Certified correlations of the spin-(3/2, ½, ½) Heisenberg branched chain

Each cell n ∈ ℤ has spins aₙ, bₙ and cₙ of lengths 3/2, ½ and ½ (ħ = 1), and

H = Σₙ [aₙ·cₙ + cₙ·aₙ₊₁ + 2 aₙ·bₙ].

Bound the mean of O = bₙ·cₙ, averaged over n, in every ground state, and then other correlations.

Bounds are rounded outwards (lower ones down, upper ones up). Widths come from the printed bounds.

The spectrum of O runs from −0.75 to 0.25. A matrix-product state of bond dimension χ = 48 has energy at most U = −4.341 per cell. A ground state of H is a trial state for H + tΣₙO, so if that operator's energy is at least L(t), then t⟨O⟩ ≥ L(t) − U.

For t = 2, that operator is the sum of the translates of

K = a₁·c₁ + c₁·a₂ + 2 a₁·b₁ + 2 b₁·c₁.

The lowest sectors of K begin at −(3 + √15)/2 ≈ −3.436 for total spin 0, −3.725 for 1 and −4.1011 for 2. The lowest is a root of 8λ⁴ + 32λ³ − 42λ² − 174λ − 63. So ⟨O⟩ ≥ (−4.102 + 4.341)/2 ≥ 0.119.

Averaged over translations, any state's density matrix on the consecutive sites a₁, b₁, c₁, a₂, b₂, c₂, a₃, b₃, c₃ (written a₁…c₃) has equal marginals on its first and last six spins. Minimizing the energy over all such matrices, at round values of t picked with hindsight from the optimization below, gives:

t | L(t) | ⟨O⟩
−5 | −5.499 | ≤ 0.232
−2 | −4.792 | ≤ 0.226
−1 | −4.567 | ≤ 0.226
0.5 | −4.254 | ≥ 0.174
1 | −4.162 | ≥ 0.179
2 | −4.017 | ≥ 0.162

With t optimized for each side (in places only coarsely), and shown rounded, the interval closes as follows. Each row rests on separate certificates, which are not printed. Widths are fractions of the operator's spectral range.

best cluster tried of each length, by L(0) | L(0) | best t found (lower, upper) | ⟨O⟩ | width | time
a₁…a₂ | −4.442 | 1.94, −7.7 | 0.119 to 0.247 | 13% | 0.3 s
a₁…b₂ | −4.403 | 1.2976, −6.7 | 0.141 to 0.244 | 10% | 0.09 s
a₁…c₂ | −4.403 | 1.57, −6.6 | 0.149 to 0.244 | 9.5% | 0.1 s
a₁…a₃ | −4.370 | 1.2, −2.5 | 0.159 to 0.231 | 7.2% | 0.4 s
c₁…a₄ | −4.355 | 0.89, −1.5 | 0.177 to 0.225 | 4.8% | 0.8 s
a₁…c₃ | −4.354 | 0.87, −1.4 | 0.179 to 0.225 | 4.6% | 4 s

Without any U, a₁…c₃ allows −0.75 to 0.25; with U = −2.99999 (χ = 1), −0.293 to 0.25; with U = −4.178 (χ = 2), 0.081 to 0.25; with U = −4.3373 (χ = 4), 0.175 to 0.227.

The same method bounds other means. The last two columns, from the density matrix that gives L(0) and from the trial state, are uncertified.

operator | spectral range | proved on a₁…c₃ | width | at L(0) | trial state
aₙ·cₙ | 2 | −1.027 to −0.833 | 9.7% | −0.937 | −0.930
aₙ·bₙ | 2 | −1.25 to −1.220 | 1.5% | −1.240 | −1.241
bₙ·cₙ | 1 | 0.179 to 0.225 | 4.6% | 0.205 | 0.202
bₙ·aₙ₊₁ | 2 | −0.511 to −0.299 | 11% | −0.406 | −0.383
aₙ·aₙ₊₁ | 6 | 1.424 to 1.761 | 5.6% | 1.602 | 1.526
bₙ·bₙ₊₁ | 1 | 0.060 to 0.137 | 7.7% | 0.100 | 0.094
cₙ·cₙ₊₁ | 1 | 0.171 to 0.225 | 5.4% | 0.202 | 0.185
bₙ·cₙ₊₁ | 1 | 0.080 to 0.158 | 7.8% | 0.126 | 0.101
cₙ·aₙ₊₂ | 2 | −0.623 to −0.365 | 13% | −0.514 | −0.423

These averages over n have consequences. The spins aₙ and cₙ are entangled for at least some n, as −0.833 < −0.75, the limit for separable states. The spins aₙ and bₙ are entangled for at least some n, as −1.22 < −0.75.